A spin glass with unequal bonds on the Shastry–Sutherland lattice, repeating every 24 sites

The infinite Shastry–Sutherland lattice has sites (1,−2), (−2,−1), (2,1), (−1,2), repeated with periods (6,0) and (0,6), with metric R² = x² + y². Spins σ = ±1 have H = −Σ J σσ′, with bonds on the pairs at R² = 8 and those at 10. The couplings have periods (18,0) and (0,12). A cell's sites are a (1,−2), b (7,−2), c (13,−2), d (−2,−1), e (4,−1), f (10,−1), g (2,1), h (8,1), i (14,1), j (−1,2), k (5,2), l (11,2), m (1,4), n (7,4), o (13,4), p (−2,5), q (4,5), r (10,5), s (2,7), t (8,7), u (14,7), v (−1,8), w (5,8), x (11,8). Two letters name a bond, which may cross into the next cell. Unless listed, J = 1.

Sample 1: J = −1 on ad, ci, dv, ek, ew, ij, il, kn, mp, op, ou, sv; J = −2 on ae, be, cu, gj; J = 2 on dj, hl, hn, mq, pv, tx; J = −3 on as, bf, bh; J = 3 on ag, av, cd, di, jp, qs, rt, sw, tw, ux.
Sample 2: J = −1 on bf, bh, bw, dj, dv, ek, gm, il, pu, sw, ux; J = −2 on ad, av, or; J = 2 on ae, cd, cf, cu, io, jp, lo, mq, nq, nr, pv, qw, tw, uv; J = −3 on fl, hk, kq, mp, qs; J = 3 on as, ij, lr, op, sv.
Sample 3: J = −1 on cd, cf, dv, ek, hn, kq, lr, nq, nr, nt; J = −2 on ms, pu, rx; J = 2 on as, bw, ci, il, io, jm; J = −3 on ag, bf; J = 3 on ad, av, cx, di, fh, hk, hl, kn, mq, or, sw, tw, tx, uv.
Sample 4: J = −1 on av, bt, cd, ci, fx, gk, hl, hn, io, mq, sv; J = −2 on ek, ij; J = 2 on ae, cx, dv, gm, il, jp, nq, nt, tx; J = −3 on eg, ew, mp, qs, uv; J = 3 on ad, ag, bf, bw, cf, jm, kn, nr, or.

Bound each sample's ground-state energy per cell, E₀, over all configurations of the infinite lattice.

Per cell, E = −S + 2W, where S is the sum of the strengths |J|, and W is that sum over the broken (positive) terms. A loop with a negative product of J is frustrated: it must break a bond. If such loops are weighted so that those through each term add to at most its strength, their total weight is at most W. Those tried here repeat no letter, and loops must close in the infinite lattice.

Sample 1 has S = 96. Its shortest candidates have 3 terms (aeg, cdi, cux, dij, egk, gjm, hkn, ilo, jmp, knq), and the best weights give W ≥ 7. Breaking ci, cx, eg, ij, il, jm, kn in every cell would pay for these, but gives aews no break. Allowing up to 4, 5 terms (16, 44 candidates) gives 11, 12.
The certificate puts weight 1 on aeg, cux, cdi, dij, jmp, knq, aews, bekh; 1/2 on ilo, bfxt, cfxu, cdilf, diopj, louxr, opuxr, ortxu. So E₀ ≥ −96 + 2·12 = −72.
Setting σ = +1 only on b, d, j, p, v, and reversing all spins with each step of (18,0) or (0,12), breaks ae, ci, cx, ek, fx, ij, il, jm, kn, op, ou, so W = 12 and E₀ = −72. The shortest loops proved 58% of W.

Sample 2 has S = 97. Its shortest candidates have 3 terms (adv, asv, bew, btw, cux, dij, egk, fhl, gjm, hkn, ilo, jmp, knq, lor, mqs, opu, puv), and the best weights give W ≥ 13. Breaking av, bw, cx, di, eg, fh, jm, kn, lo, ms, pu in every cell would pay for these, but gives aews no break. Allowing up to 4, 5 terms (27, 55 candidates) gives 15, 17.
The certificate puts weight 2 on asv, lor; 1 on btw, cux, egk, jmp, knq, mqs, opu, aews, bflh, cdvu, cdji, adijg, fhnrl. So E₀ ≥ −97 + 2·17 = −63.
Setting σ = −1 only on a, b, e, h, l, m, n, q, r, t, w, x, and reversing all spins with each step of (0,12), breaks ag, av, bh, bt, cu, dj, eg, ew, fh, jm, kn, lo, ms, pu, so W = 17 and E₀ = −63. The shortest loops proved 76% of W.

Sample 3 has S = 101. Its shortest candidates have 3 terms (adv, aeg, bfh, cdi, cfx, egk, hkn, lor, mqs, opu, puv, rtx), and the best weights give W ≥ 11. Breaking bh, cd, cf, dv, eg, hn, lo, op, pv, qs, rt in every cell would pay for these, but gives adjg no break. Allowing up to 4, 5, 6 terms (28, 46, 94 candidates) gives 16, 16, 17.
The certificate puts weight 1 on adv, bfh, cdi, egk, hkn, puv, rtx, bfxt, cfli, ilro, mqws, orxu, adijg, adjmg, hknrol, mqntws, mpuvsq. So E₀ ≥ −101 + 2·17 = −67.
Setting σ = +1 only on f, g, h, k, l, n breaks bh, cd, dv, eg, fx, gj, gm, hn, il, lo, ms, pu, rx, so W = 17 and E₀ = −67. The shortest loops proved 65% of W. A ground state can break terms with spare strength only at zero density, and here these are ae, ag, as, av, be, bf, bw, cu, cx, di, ew, fh, hk, hl, io, jm, jp, kn, kq, op, sw, tw, tx, uv.

Sample 4 has S = 99. Its shortest candidates have 3 terms (adv, aeg, bew, btw, cfx, dij, egk, fhl, hkn, ilo, jmp, puv, qsw), and the best weights give W ≥ 15. Breaking ae, av, be, bt, di, fh, fx, gk, hk, io, jp, pu, qw in every cell would pay for these, but gives advs no break. Allowing up to 4, 5 terms (25, 45 candidates) gives 16, 17.
The certificate puts weight 2 on aeg, jmp; 1 on adv, btw, bew, cfx, egk, fhl, hkn, ilo, puv, qsw, advs, cdji, adijg. So E₀ ≥ −99 + 2·17 = −65.
Setting σ = +1 only on a, d, e, g, j, m, s, v breaks av, be, bt, ci, di, eg, fx, hl, hn, io, jp, pv, sv, sw, so W = 17 and E₀ = −65. The shortest loops proved 88% of W.

All this took 0.4 s, with the cell's loops already listed.